Density-matrix conditions for a 12-site piece of the triangular lattice in the Hubbard model

The sites, with one orbital each, lie on a triangular grid:

   1   2   3
 4   5   6   7   8
               9  10  11
                    12

The 19 nearest-neighbour bonds are 1–2–3, 4–5–…–12, 1–4, 1–5, 2–5, 2–6, 3–6, 3–7, 7–9, 8–10 and 10–12. The Hamiltonian is H = −t Σ hᵢⱼ + U Σ nᵢ↑nᵢ↓, where hᵢⱼ = Σσ (c†ᵢσ cⱼσ + h.c.) hops along a bond. Here t = 1 and U = 8, so energies are in units of t.

We bound E₀, the lowest energy of this finite lattice model with 10 electrons and any spin, by minimizing ⟨H⟩ under conditions that every two-electron density matrix obeys. The dual solutions are verified in interval arithmetic.

Bounds are rounded outwards (lower ones down, upper ones up). Gaps, gains and their percentages come from the printed numbers.

The one-electron levels are −3.458, −2.796, −1.835, −1.121, 0.206, 0.482, 1 (three times), 1.579, 1.786 and 2.156, so 10 free electrons close a shell below a gap of 0.276. The best determinant found, which breaks spin symmetry with |n↑ − n↓| up to 0.91, gives E₀ ≤ −7.197 and a Lanczos vector of spin 0 over 627,264 determinants gives E₀ ≤ −9.719, a correlation energy of 2.522.

Averaged over spin rotations and the four permutations of the sites that preserve H, the one- and two-electron density matrices have 2967 distinct entries, which fix ⟨H⟩ and are tied by ⟨Σnᵢ⟩ = 10 and ⟨c†c(Σnᵢ − 10)⟩ = 0. Condition D asks for ⟨A†A⟩ ≥ 0 for every combination A of products cc, which gives blocks of 78 singlet and 66 triplet pairs. Alone, it lets all 45 electron pairs take the ground state of two electrons with the one-body terms divided by 9. That energy is at least −0.7054 for a singlet and −0.6949 for a triplet, so E₀ ≥ 45×(−0.7054) = −31.7430. This puts 8.02 electrons in one orbital.

Q does the same for c†c†, and G for c†c less a constant, with 144 charge and 144 spin operators. T1 and T2 ask for ⟨A†A + AA†⟩ ≥ 0 with A made of ccc or of c†cc, in which three-electron terms cancel. Here their terms lie on at most two sites or on one of the 29 connected triples. Symmetry splits the blocks further.

conditions | largest block | seconds | E₀ ≥ | gap/correlation energy
DQ | 57 | 7.5 | −14.992 | 209%
DG | 102 | 11 | −11.715 | 79%
DQG | 102 | 14 | −11.400 | 67%
DQG + T1 | 135 | 16 | −10.937 | 48%
DQG + T2 terms within a bond | 102 | 17 | −11.274 | 62%
DQG + T2 terms on any two sites | 286 | 25 | −10.818 | 44%
DQG + T1 + T2 | 415 | 55 | −10.425 | 28%

The optima found violate the missing conditions by these lowest eigenvalues, for A with a unit vector of coefficients over distinct products of spin orbitals.

optimum | Q (singlet, triplet) | G (charge, spin) | T1 (spin ½, 3/2) | T2 (spin ½, 3/2)
D | −3.8, −3.8 | −14, −32 | −3.0, −2.3 | −16, −16
DQ | imposed | −0.51, −0.70 | −0.13, −0.061 | −0.69, −0.71
DG | −0.075, −0.0048 | imposed | −0.074, −0.024 | −0.093, −0.058
DQG | imposed | imposed | −0.052, −0.017 | −0.079, −0.055
DQG + T1 | imposed | imposed | imposed | −0.052, −0.052

A most violated T2 operator at the DQG optimum has 0.4%, 71.9% and 27.7% of its weight on one, two and three sites. Of the 0.975 that T1 and T2 gain together, T1 alone brings 47% and T2 within bonds 13%. Taking one block out of DQG lowers its unrounded bound by 1.790 for D's singlets, 0.712 for G's spin block, 0.314 for Q's singlets, 0.083 for G's charge block and 0.007 for D's triplets, and by under 0.001 for Q's triplets. Some of the uncertified optimal moments compare with the symmetry-averaged trial state's as follows.

moment | DQ | DQG | all five | trial state
⟨n₁⟩ | 0.837 | 0.841 | 0.856 | 0.924
⟨n₂⟩ | 0.857 | 0.837 | 0.833 | 0.854
⟨n₃⟩ | 0.843 | 0.842 | 0.854 | 0.881
⟨n₄⟩ | 0.873 | 0.887 | 0.908 | 0.931
⟨n₅⟩ | 0.832 | 0.805 | 0.805 | 0.814
⟨n₁↑n₁↓⟩ | 0.006 | 0.019 | 0.028 | 0.036
⟨n₂↑n₂↓⟩ | 0.007 | 0.020 | 0.028 | 0.035
⟨n₃↑n₃↓⟩ | 0.007 | 0.020 | 0.027 | 0.035
⟨n₄↑n₄↓⟩ | 0.007 | 0.016 | 0.022 | 0.026
⟨n₅↑n₅↓⟩ | 0.005 | 0.021 | 0.030 | 0.037
⟨h₁₂⟩ | 0.674 | 0.615 | 0.606 | 0.438
⟨h₁₄⟩ | 0.960 | 0.741 | 0.684 | 0.796
⟨h₁₅⟩ | 0.883 | 0.745 | 0.687 | 0.443
⟨h₂₃⟩ | 0.691 | 0.612 | 0.574 | 0.393
⟨h₂₅⟩ | 0.631 | 0.618 | 0.643 | 0.757
⟨S₁·S₂⟩ | −0.267 | −0.149 | −0.170 | −0.193
⟨S₁·S₄⟩ | −0.583 | −0.275 | −0.270 | −0.496
⟨S₁·S₅⟩ | −0.460 | −0.166 | −0.146 | 0.024
⟨S₂·S₃⟩ | −0.305 | −0.158 | −0.145 | −0.128
natural occupation 4 | 1.860 | 1.589 | 1.541 | 1.556
natural occupation 5 | 1.076 | 0.939 | 0.949 | 1.159
natural occupation 6 | 0.613 | 0.649 | 0.704 | 0.774
natural occupation 7 | 0.166 | 0.376 | 0.418 | 0.398

As U varies, the first three rungs give these lower bounds.

U | best determinant | trial spin | E₀ ≤ | DQ | DG | DQG | last gap/correlation energy
−4 | −27.673 | 0 | −29.595 | −181.585 | −30.411 | −30.153 | 29%
1 | −15.829 | 0 | −15.989 | −16.629 | −16.078 | −16.053 | 40%
2 | −13.840 | 0 | −14.362 | −16.033 | −14.751 | −14.688 | 62%
4 | −10.486 | 0 | −12.125 | −15.458 | −13.119 | −12.981 | 52%
8 | −7.197 | 0 | −9.719 | −14.992 | −11.715 | −11.400 | 67%
16 | −5.222 | 0 | −7.884 | −14.663 | −10.889 | −10.275 | 90%